Stacking of close-packed layers, with V₂, V₃, V₄ and V₆

An infinite stack of close-packed layers has each layer in position A, B or C, unlike the one below. Let δₖ be 1 if layers i − k and i have the same position, and 0 otherwise. The energy is the sum over i of w = V₂δ₂ + V₃δ₃ + V₄δ₄ + V₆δ₆. Bound the least energy per layer, E₀, over all sequences, for (V₂, V₃, V₄, V₆) = (1, 1, 1, 1), (−3, 3, 3, −4) and (1, 3, −4, 6).

Call a layer h if its two neighbours have the same position, and c otherwise. Then δ₂ = 1 after h, δ₃ = 1 after cc, δ₄ = 1 after chc, hch or hhh and δ₆ = 1 after ccccc, cchcc, chcch, chchh, chhhc, hcchc, hchch, hchhh, hhchc, hhhch or hhhhh. A sequence is a walk v → v′ on 16 states, the last four symbols, and w(x) is the cost of appending x. For any function u, u(v′) − u(v) telescopes, so E₀ ≥ min [w + u(v′) − u(v)] over all steps. Any cycle's mean cost is an upper bound, and the best u reaches the minimum mean cycle.

For (1, 1, 1, 1), no step is cheaper than appending c to cchh, so E₀ ≥ 0. Let fₖ(v) = min [w + fₖ₋₁(v′)], with f₀ = 0, be the least cost of k steps from v.

v | w(c) | w(h) | f₁ | f₂ | f₃ | f₄
cccc | 2 | 1 | 1 | 2 | 2 | 3
ccch | 1 | 1 | 1 | 1 | 2 | 3
cchc | 2 | 2 | 2 | 3 | 4 | 5
cchh | 0 | 2 | 0 | 1 | 2 | 3
chcc | 1 | 2 | 1 | 2 | 3 | 3
chch | 1 | 2 | 1 | 2 | 3 | 4
chhc | 1 | 2 | 1 | 2 | 3 | 3
chhh | 1 | 2 | 1 | 2 | 3 | 4
hccc | 1 | 1 | 1 | 2 | 2 | 3
hcch | 2 | 1 | 1 | 1 | 2 | 3
hchc | 1 | 3 | 1 | 2 | 3 | 4
hchh | 0 | 3 | 0 | 1 | 2 | 3
hhcc | 1 | 1 | 1 | 2 | 2 | 3
hhch | 2 | 1 | 1 | 1 | 2 | 3
hhhc | 1 | 3 | 1 | 2 | 3 | 3
hhhh | 0 | 3 | 0 | 1 | 2 | 3

Cutting the walk into free pieces of k steps gives E₀ ≥ min fₖ/k = 0, 1/2, 2/3, 3/4. Karp's algorithm finds the cycle (cchh) = 12R, which gives E₀ ≤ 3/4, leaving gaps of 33%, 11%, 3.7%, 0. Gaps are relative to the full range of the energy per layer, from the minimum to the maximum mean cycle, 9/4. Take u = min [fₖ − (3/4)k] over k = 0 to 4. Then no excess Δ = w + u(v′) − u(v) − 3/4 is negative:

v | u | Δ(c) | Δ(h)
cccc | −1/4 | 5/4 | 0
ccch | −1/2 | 3/4 | 0
cchc | 0 | 5/4 | 5/4
cchh | −3/4 | 0 | 2
chcc | 0 | 0 | 3/4
chch | 0 | 1/4 | 1/2
chhc | 0 | 0 | 3/4
chhh | 0 | 1/4 | 1/2
hccc | −1/4 | 1/4 | 0
hcch | −1/2 | 7/4 | 0
hchc | 0 | 1/4 | 9/4
hchh | −3/4 | 0 | 3
hhcc | −1/4 | 1/4 | 0
hhch | −1/2 | 7/4 | 0
hhhc | 0 | 0 | 7/4
hhhh | −3/4 | 0 | 9/4

Δ vanishes along cchh → chhc → hhcc → hcch → cchh, which repeats (cchh), the polytype 12R with layers ABCACABCBCAB, so E₀ = (2V₂ + V₃)/4 = 3/4. No other cycle ties. A cheapest fault, …(cchh) ccchh (cchh)…, pays 1/4 on hhcc → hccc. Now vary V₄ alone. As E₀ is concave, certificates at the crossings and limits (not shown) prove the whole table.

a ground state | E₀ | range
(ch) = 4H | 1 + V₄ | V₄ ≤ −2/3
(ccchch) = 18R | (4 + 3V₄)/6 | −2/3 ≤ V₄ ≤ 0
(chh) = 9R | (2 + V₄)/3 | 0 ≤ V₄ ≤ 1/4
(cchh) = 12R | 3/4 | V₄ ≥ 1/4

For (−3, 3, 3, −4), no step is cheaper than appending h to chcc, so E₀ ≥ −3 − 4 = −7.

v | w(c) | w(h) | f₁ | f₂ | f₃ | f₄
cccc | −1 | −3 | −3 | −6 | −7 | −10
ccch | 3 | −3 | −3 | −3 | −7 | −11
cchc | −1 | 0 | −1 | −8 | −11 | −15
cchh | 0 | 0 | 0 | −4 | −8 | −11
chcc | 3 | −7 | −7 | −10 | −10 | −16
chch | 3 | −7 | −7 | −11 | −15 | −19
chhc | 3 | 0 | 0 | −3 | −7 | −12
chhh | −4 | 0 | −4 | −8 | −11 | −15
hccc | 3 | −3 | −3 | −6 | −6 | −10
hcch | −1 | −3 | −3 | −3 | −9 | −12
hchc | 3 | −4 | −4 | −11 | −15 | −19
hchh | 0 | −4 | −4 | −8 | −12 | −15
hhcc | 3 | −3 | −3 | −6 | −6 | −12
hhch | −1 | −3 | −3 | −7 | −12 | −16
hhhc | 3 | −4 | −4 | −7 | −11 | −16
hhhh | 0 | −4 | −4 | −8 | −12 | −16

So E₀ ≥ min fₖ/k = −7, −11/2, −5, −19/4. Karp's algorithm finds the cycle (h) = 2H, which gives E₀ ≤ −4, leaving gaps of 53%, 26%, 18%, 13%. Gaps are relative to the full range, 40/7. Take u = min [fₖ + 4k] over k = 0 to 4. Then no excess Δ = w + u(v′) − u(v) + 4 is negative:

v | u | Δ(c) | Δ(h)
cccc | 0 | 3 | 1
ccch | 0 | 7 | 1
cchc | 0 | 0 | 1
cchh | 0 | 4 | 4
chcc | −3 | 10 | 0
chch | −3 | 7 | 0
chhc | 0 | 7 | 4
chhh | 0 | 0 | 4
hccc | 0 | 7 | 1
hcch | 0 | 3 | 1
hchc | −3 | 7 | 0
hchh | 0 | 4 | 0
hhcc | 0 | 7 | 1
hhch | 0 | 0 | 1
hhhc | 0 | 7 | 0
hhhh | 0 | 4 | 0

Δ vanishes along hhhh → hhhh, which repeats (h), the polytype 2H with layers AB, so E₀ = V₂ + V₄ + V₆ = −4. The only other such cycle, (chchhh) = 6H, shares no state with it, so there is no residual entropy. Now vary V₄ alone.

a ground state | E₀ | range
(h) = 2H | V₄ − 7 | V₄ ≤ 3
(chchhh) = 6H | (2V₄ − 18)/3 | 3 ≤ V₄ ≤ 9/2
(chhh) = 8H | (2V₄ − 21)/4 | 9/2 ≤ V₄ ≤ 15/2
(cch) = 6H | (V₄ − 12)/3 | 15/2 ≤ V₄ ≤ 9
(c) = 3C | −1 | V₄ ≥ 9

For (1, 3, −4, 6), no step is cheaper than appending c to ccch, so E₀ ≥ −4.

v | w(c) | w(h) | f₁ | f₂ | f₃ | f₄ | f₅
cccc | 9 | 1 | 1 | −3 | −6 | −10 | −7
ccch | −4 | 1 | −4 | −7 | −11 | −8 | −12
cchc | 9 | −3 | −3 | −7 | −4 | −8 | −5
cchh | 0 | −3 | −3 | −6 | −6 | −3 | −5
chcc | 3 | 7 | 3 | 4 | 0 | −3 | −7
chch | −4 | 7 | −4 | −1 | −5 | −2 | −6
chhc | 3 | −3 | −3 | −2 | −2 | −5 | −4
chhh | 6 | −3 | −3 | −3 | 0 | 1 | 1
hccc | 3 | 1 | 1 | −3 | −6 | −10 | −7
hcch | 2 | 1 | 1 | −2 | −5 | −5 | −6
hchc | 3 | 3 | 3 | −1 | 2 | −2 | 0
hchh | 0 | 3 | 0 | −3 | −2 | −2 | −5
hhcc | 3 | 1 | 1 | 2 | −1 | −4 | −7
hhch | 2 | 1 | 1 | 1 | −2 | −1 | −1
hhhc | 3 | 3 | 3 | 4 | 4 | 1 | −1
hhhh | 0 | 3 | 0 | 3 | 4 | 4 | 1

So E₀ ≥ min fₖ/k = −4, −7/2, −11/3, −5/2, −12/5. Karp's algorithm finds the cycle (chh) = 9R, which gives E₀ ≤ −2/3, leaving gaps of 34%, 29%, 31%, 19%, 18%. Gaps are relative to the full range, 29/3. Take u = min [fₖ + (2/3)k] over k = 0 to 5. Then no excess Δ = w + u(v′) − u(v) + 2/3 is negative:

v | u | Δ(c) | Δ(h)
cccc | −22/3 | 29/3 | 0
ccch | −9 | 0 | 6
cchc | −17/3 | 35/3 | 0
cchh | −14/3 | 3 | 0
chcc | −11/3 | 0 | 25/3
chch | −10/3 | 0 | 28/3
chhc | −7/3 | 7/3 | 0
chhh | −7/3 | 9 | 0
hccc | −22/3 | 11/3 | 0
hcch | −3 | 0 | 0
hchc | 0 | 0 | 1/3
hchh | −5/3 | 0 | 3
hhcc | −11/3 | 0 | 7/3
hhch | 0 | 8/3 | 0
hhhc | 0 | 0 | 11/3
hhhh | 0 | 2/3 | 11/3

Δ vanishes along hchh → chhc → hhch → hchh, which repeats (chh), the polytype 9R with layers ABCBCACAB, so E₀ = (2V₂ + V₄)/3 = −2/3. The only other such cycle, (ccchch) = 18R, shares no state with it, so there is no residual entropy. Now vary V₃ alone.

a ground state | E₀ | range
(c) = 3C | 6 + V₃ | V₃ ≤ −27/2
(cccch) = 10H | (3 + 3V₃)/5 | −27/2 ≤ V₃ ≤ −71/6
(cccchch) = 7H | (3V₃ − 10)/7 | −71/6 ≤ V₃ ≤ −5/2
(ccchch) = 18R | (V₃ − 5)/3 | −5/2 ≤ V₃ ≤ 3
(chh) = 9R | −2/3 | V₃ ≥ 3